Two-electron density-matrix bounds for carbamic acid (CH₃NO₂) with C–O1 at 1.6 Å, (8e, 8o)

The model geometry is planar Cs, with these bond lengths in Å: C–N 1.35; C–O1 1.35; C–O2 1.20; N–H1 1.00; N–H2 1.00; O1–H3 0.97. Angles: O1–C–N 111°, O2–C–N 126°, H1–N–C 119°, H2–N–C 120°, H3–O1–C 109°. Dihedrals: O1–C–N–H1 180°, H3–O1–C–N 180°. From there C–O1 is set to 1.6 Å, the pieces moving rigidly. H is the Coulomb Hamiltonian of 8 electrons in the 8 natural orbitals of a ¹A′ CASSCF/cc-pVDZ solution, with 12 inner orbitals (10 a′, 2 a″) kept full. This finite model is defined by its integrals in double precision, and its lower bounds say nothing about the continuum.

Orbitals (Cs labels; main atomic weights):
1 (a′): σ(C–N); N 2p 35%, N 2s 22%, C 2p 21%
2 (a′): σ(N–H1); N 2p 55%, H1 1s 31%
3 (a′): σ(C–O1); O1 2p 63%, C 2p 23%
4 (a″): π(C–O2); O2 2p 73%, C 2p 24%
5 (a″): π*(C–N, C–O2); C 2p 57%, O2 2p 26%
6 (a′): σ*(C–O1); C 2p 31%, O1 2p 29%, C 2s 24%
7 (a′): σ*(N–H1); H1 1s 56%, N 2p 22%
8 (a′): σ*(C–N); C 2p 36%, N 2p 29%

The determinant Φ with occupations |22220000⟩ lies at −243.8060 hartree. E is H's lowest singlet eigenvalue, in millihartree (mEh) from there, and −E will be called the correlation energy. How closely does each positivity condition bound E, and what does it forbid?

Energy bounds are rounded outwards (lower ones down, upper ones up). The gaps and percentages that follow come from the printed numbers, and are rounded down where marked ≥.

⟨H⟩ is linear in the one- and two-electron density matrices (the moments), so its minimum under conditions that every state obeys is a lower bound, here certified in interval arithmetic. The minimizing moments are called the optimum. With annihilators a, occupations n = a†a and their total N, ⟨B†B⟩ ≥ 0 for any linear combination B of monomials aa (D), a†a† (Q) or a†a (G). For aaa (T1) or a†aa (T2), the three-electron terms cancel in ⟨B†B + BB†⟩ ≥ 0. The moments are spin-invariant, and obey the sum rules ⟨X(N − 8)⟩ = ⟨XS_z⟩ = 0 for X = 1 or a†a. So the 8 electrons form 10 singlet and 18 triplet pairs, as do the 8 holes. The 616 distinct moments fill blocks of these sizes.
operators | A′ | A″
D, Q, spin 0 | 24 | 12
D, Q, spin 1 | 16 | 12
G, spin 0 | 40 | 24
G, spin 1 | 40 | 24
T1, spin 1/2 | 94 | 74
T1, spin 3/2 | 26 | 30
T2, spin 1/2 | 288 | 224
T2, spin 3/2 | 120 | 104

H couples Φ by V = 169 mEh to a function with occupations |22202000⟩ that lies Δ = 1099 above it, so those two alone reach about Δ/2 − √(V² + Δ²/4) = −25. Full CI (924 ¹A′ functions) gives a state Ψ with the leading weights |22220000⟩ 0.943, |22202000⟩ 0.021, |22020200⟩ 0.019, |20220020⟩ 0.0052, |02220002⟩ 0.0024, |11220020⟩ 0.0012 and occupations 1.987, 1.983, 1.958, 1.955, 0.045, 0.043, 0.017, 0.012. Ψ proves E ≤ −93.9417 and is numerically exact, so a lower bound's gap to that is its own slack. Among cheaper upper bounds, CISD (87 functions) gives −90.1, CISDT (299 functions) gives −90.4 and CISDTQ (625 functions) gives −93.887.

In the ladder, Pauli caps each spin orbital at one electron. An eigenvalue is the least value of a condition's mean square over B with coefficients of norm 1, and the last column has those below −10⁻⁵ of the next two conditions, at each optimum.
conditions | E ≥ | gap | gap over −E | seconds | eigenvalues
D | −4468 | 4374.0583 | 4656% | 0.4 | Q −3.0, G −12
D+Pauli | −3474 | 3380.0583 | 3598% | 0.4 | Q −1.0, G −6.0
DQ | −253.3 | 159.3583 | 170% | 0.5 | G −0.53, T1 −0.13
DG | −100.58 | 6.6383 | 7.1% | 0.7 | Q −0.021, T1 −0.020
DQG | −98.62 | 4.6783 | 5.0% | 0.6 | T1 −0.0031, T2 −0.0061
DQG+T1 | −94.943 | 1.0013 | 1.1% | 1.3 | T2 −0.0012
DQG+T2 | −94.0093 | 0.0676 | 0.072% | 8.0 | –
DQG+T1+T2 | −94.0093 | 0.0676 | 0.072% | 10 | –

D alone lets orbital 3 [σ(C–O1)] hold 3.76 electrons, and Pauli closes 23% of the D gap.

The D+Pauli optimum violates Q, for example on orbital 3 [σ(C–O1)]. For B = a†₃↑a†₃↓, B†B = (1−n₃↑)(1−n₃↓) = 1 − n₃↑ − n₃↓ + n₃↑n₃↓ has the mean 0.020 in Ψ, but −0.976 in that optimum. In all, Q closes 95% of the D+Pauli gap. Imposing this inequality alone gives E ≥ −3118, or 11% of the gain from Q.

The DQ optimum violates G, for example on orbitals 5 [π*(C–N, C–O2)] and 7 [σ*(N–H1)]. For B = a†₇↑a₅↑, B†B = n₅↑(1−n₇↑) = n₅↑ − n₅↑n₇↑ has the mean 0.022 in Ψ, but −0.034 in that optimum. In all, G closes 97% of the DQ gap. Imposing this inequality alone gives E ≥ −250.8, or 1.6% of the gain from G. All of G on these 2 orbitals gives E ≥ −246.7, or 4.3% of that gain.

The DG optimum violates Q, for example on orbitals 2 [σ(N–H1)], 4 [π(C–O2)] and 5 [π*(C–N, C–O2)]. Take B₁ = a†₂↑a†₂↓ and B₂ = a†₄↑a†₅↓.
rounded mean of | Ψ | DG
B₁†B₁ = (1−n₂↑)(1−n₂↓) = 1 − n₂↑ − n₂↓ + n₂↑n₂↓ | 0.0063 | 0.0058
B₂†B₂ = (1−n₄↑)(1−n₅↓) = 1 − n₄↑ − n₅↓ + n₄↑n₅↓ | 0.0003 | 0.0003
B₁†B₂ = a₂↓a₂↑a†₄↑a†₅↓ = a†₄↑a†₅↓a₂↓a₂↑ | 0.0000 | 0.0055
In the last column the cross term's size exceeds the Cauchy–Schwarz limit √(0.0058×0.0003) = 0.0013. For B = B₁ − B₂, ⟨B†B⟩ = 0.0058 + 0.0003 − 2×0.0055 = −0.0049, against 0.0066 in Ψ. In all, Q closes 30% of the DG gap. Imposing this 2×2 block alone gains next to nothing. All of Q on these 3 orbitals gives E ≥ −100.56, or 1.0% of the gain from Q.

The DQG optimum violates T1, for example on orbitals 2 [σ(N–H1)], 3 [σ(C–O1)], 7 [σ*(N–H1)] and 8 [σ*(C–N)]. Take B₁ = a₈↑a₃↓a₂↑ and B₂ = a₇↑a₃↓a₂↑ (braces are anticommutators).
rounded mean of | Ψ | DQG
{B₁†, B₁} = n₂↑n₃↓n₈↑ + (1−n₂↑)(1−n₃↓)(1−n₈↑) = 1 − n₂↑ − n₃↓ − n₈↑ + n₂↑n₃↓ + n₂↑n₈↑ + n₃↓n₈↑ | 0.0044 | 0.0053
{B₂†, B₂} = n₂↑n₃↓n₇↑ + (1−n₂↑)(1−n₃↓)(1−n₇↑) | 0.0013 | 0.0001
{B₁†, B₂} = [n₂↑n₃↓ − (1−n₂↑)(1−n₃↓)]a†₈↑a₇↑ = −(1 − n₂↑ − n₃↓)a†₈↑a₇↑ | −0.0015 | −0.0025
In the last column the cross term's size exceeds the Cauchy–Schwarz limit √(0.0053×0.0001) = 0.0007. For B = B₁ + 2B₂, ⟨B†B + BB†⟩ = 0.0053 + 4×0.0001 − 4×0.0025 = −0.0043, against 0.0036 in Ψ. In all, T1 closes 79% of the DQG gap. Imposing this 2×2 block alone gains next to nothing. All of T1 on these 4 orbitals gives E ≥ −98.59, or 0.8% of the gain from T1.

The DQG optimum violates T2, for example on orbitals 3 [σ(C–O1)], 4 [π(C–O2)], 5 [π*(C–N, C–O2)] and 6 [σ*(C–O1)]. Take B₁ = a†₆↓a₅↓a₅↑ and B₂ = a†₃↑a₅↑a₄↑.
rounded mean of | Ψ | DQG
{B₁†, B₁} = n₅↑n₅↓(1−n₆↓) + (1−n₅↑)(1−n₅↓)n₆↓ = n₆↓ + n₅↑n₅↓ − n₅↑n₆↓ − n₅↓n₆↓ | 0.0423 | 0.0405
{B₂†, B₂} = (1−n₃↑)n₄↑n₅↑ + n₃↑(1−n₄↑)(1−n₅↑) | 0.0003 | 0.0000
{B₁†, B₂} = −[n₅↑ + (1−n₅↑)]a†₃↑a†₅↓a₆↓a₄↑ = −a†₃↑a†₅↓a₆↓a₄↑ | −0.0029 | −0.0061
In the last column B₂ has a mean square of about zero, which by Cauchy–Schwarz leaves no room for such a cross term. For B = B₁ + 5B₂, ⟨B†B + BB†⟩ = 0.0405 + 25×0.0000 − 10×0.0061 = −0.0205, against 0.0208 in Ψ. In all, T2 closes 99% of the DQG gap. Imposing this 2×2 block alone gives E ≥ −98.57, or 1.1% of the gain from T2. All of T2 on these 4 orbitals gives E ≥ −98.26, or 7.8% of that gain.

The DQG+T1 optimum violates T2, for example on orbitals 1 [σ(C–N)], 3 [σ(C–O1)], 4 [π(C–O2)], 5 [π*(C–N, C–O2)], 6 [σ*(C–O1)] and 8 [σ*(C–N)]. Take B₁ = a†₆↓a₅↑a₃↑, B₂ = a†₈↓a₅↑a₁↑, B₃ = a†₆↓a₅↑a₁↑ and B₄ = a†₅↓a₅↑a₄↑.
rounded mean of | Ψ | DQG+T1
{B₁†, B₁} = n₃↑n₅↑(1−n₆↓) + (1−n₃↑)(1−n₅↑)n₆↓ = n₆↓ + n₃↑n₅↑ − n₃↑n₆↓ − n₅↑n₆↓ | 0.041328 | 0.041641
{B₂†, B₂} = n₁↑n₅↑(1−n₈↓) + (1−n₁↑)(1−n₅↑)n₈↓ | 0.025985 | 0.026034
{B₃†, B₃} = n₁↑n₅↑(1−n₆↓) + (1−n₁↑)(1−n₅↑)n₆↓ | 0.022385 | 0.022630
{B₄†, B₄} = n₄↑n₅↑(1−n₅↓) + (1−n₄↑)(1−n₅↑)n₅↓ | 0.000353 | 0.000430
{B₁†, B₂} = −[n₅↑ + (1−n₅↑)]a†₃↑a†₈↓a₆↓a₁↑ = −a†₃↑a†₈↓a₆↓a₁↑ | −0.000134 | 0.000035
{B₁†, B₃} = [n₅↑(1−n₆↓) − (1−n₅↑)n₆↓]a†₃↑a₁↑ = (n₅↑ − n₆↓)a†₃↑a₁↑ | 0.000684 | 0.000860
{B₁†, B₄} = −[n₅↑ + (1−n₅↑)]a†₃↑a†₅↓a₆↓a₄↑ = −a†₃↑a†₅↓a₆↓a₄↑ | −0.002896 | −0.003536
{B₂†, B₃} = −[n₁↑n₅↑ − (1−n₁↑)(1−n₅↑)]a†₆↓a₈↓ = (1 − n₁↑ − n₅↑)a†₆↓a₈↓ | 0.001286 | 0.000929
{B₂†, B₄} = −[n₅↑ + (1−n₅↑)]a†₁↑a†₅↓a₈↓a₄↑ = −a†₁↑a†₅↓a₈↓a₄↑ | −0.001179 | −0.001474
{B₃†, B₄} = −[n₅↑ + (1−n₅↑)]a†₁↑a†₅↓a₆↓a₄↑ = −a†₁↑a†₅↓a₆↓a₄↑ | −0.000932 | −0.001253
For B = 3B₁ + 2B₂ + 2B₃ + 34B₄, the last column gives ⟨B†B + BB†⟩ = 9×0.041641 + 4×0.026034 + 4×0.022630 + 1156×0.000430 + 12×0.000035 + 12×0.000860 − 204×0.003536 + 8×0.000929 − 136×0.001474 − 136×0.001253 = −0.007539, against 0.112508 in Ψ. In all, T2 closes 93% of the DQG+T1 gap. Imposing this 4×4 block alone gains next to nothing. All of T2 on these 6 orbitals gives E ≥ −94.920, or 2.5% of the gain from T2.

The optima's moments, here and above, are uncertified. In this selection, n with no arrow counts both spins.
rounded mean of | Ψ | DQG+T1+T2 | DQG+T1 | DQG | DQ
n₁ | 1.987 | 1.987 | 1.987 | 1.985 | 1.936
n₂ | 1.983 | 1.983 | 1.982 | 1.982 | 1.926
n₃ | 1.958 | 1.958 | 1.957 | 1.957 | 1.927
n₄ | 1.955 | 1.955 | 1.954 | 1.952 | 1.926
n₅ | 0.045 | 0.045 | 0.046 | 0.048 | 0.074
n₆ | 0.043 | 0.043 | 0.044 | 0.044 | 0.073
n₇ | 0.017 | 0.017 | 0.017 | 0.018 | 0.074
n₈ | 0.012 | 0.012 | 0.013 | 0.014 | 0.063
a†₅↑a†₅↓a₄↓a₄↑ | −0.147 | −0.147 | −0.147 | −0.149 | −0.242
a†₆↑a†₆↓a₃↓a₃↑ | −0.139 | −0.139 | −0.139 | −0.141 | −0.206
a†₇↑a†₇↓a₂↓a₂↑ | −0.073 | −0.073 | −0.074 | −0.073 | −0.132

So −94.0093 ≤ E ≤ −93.9417. CISD provably holds at least 90.1/98.62 ≥ 91.3% of the correlation energy by DQG, and 90.1/94.0093 ≥ 95.8% by DQG+T1+T2.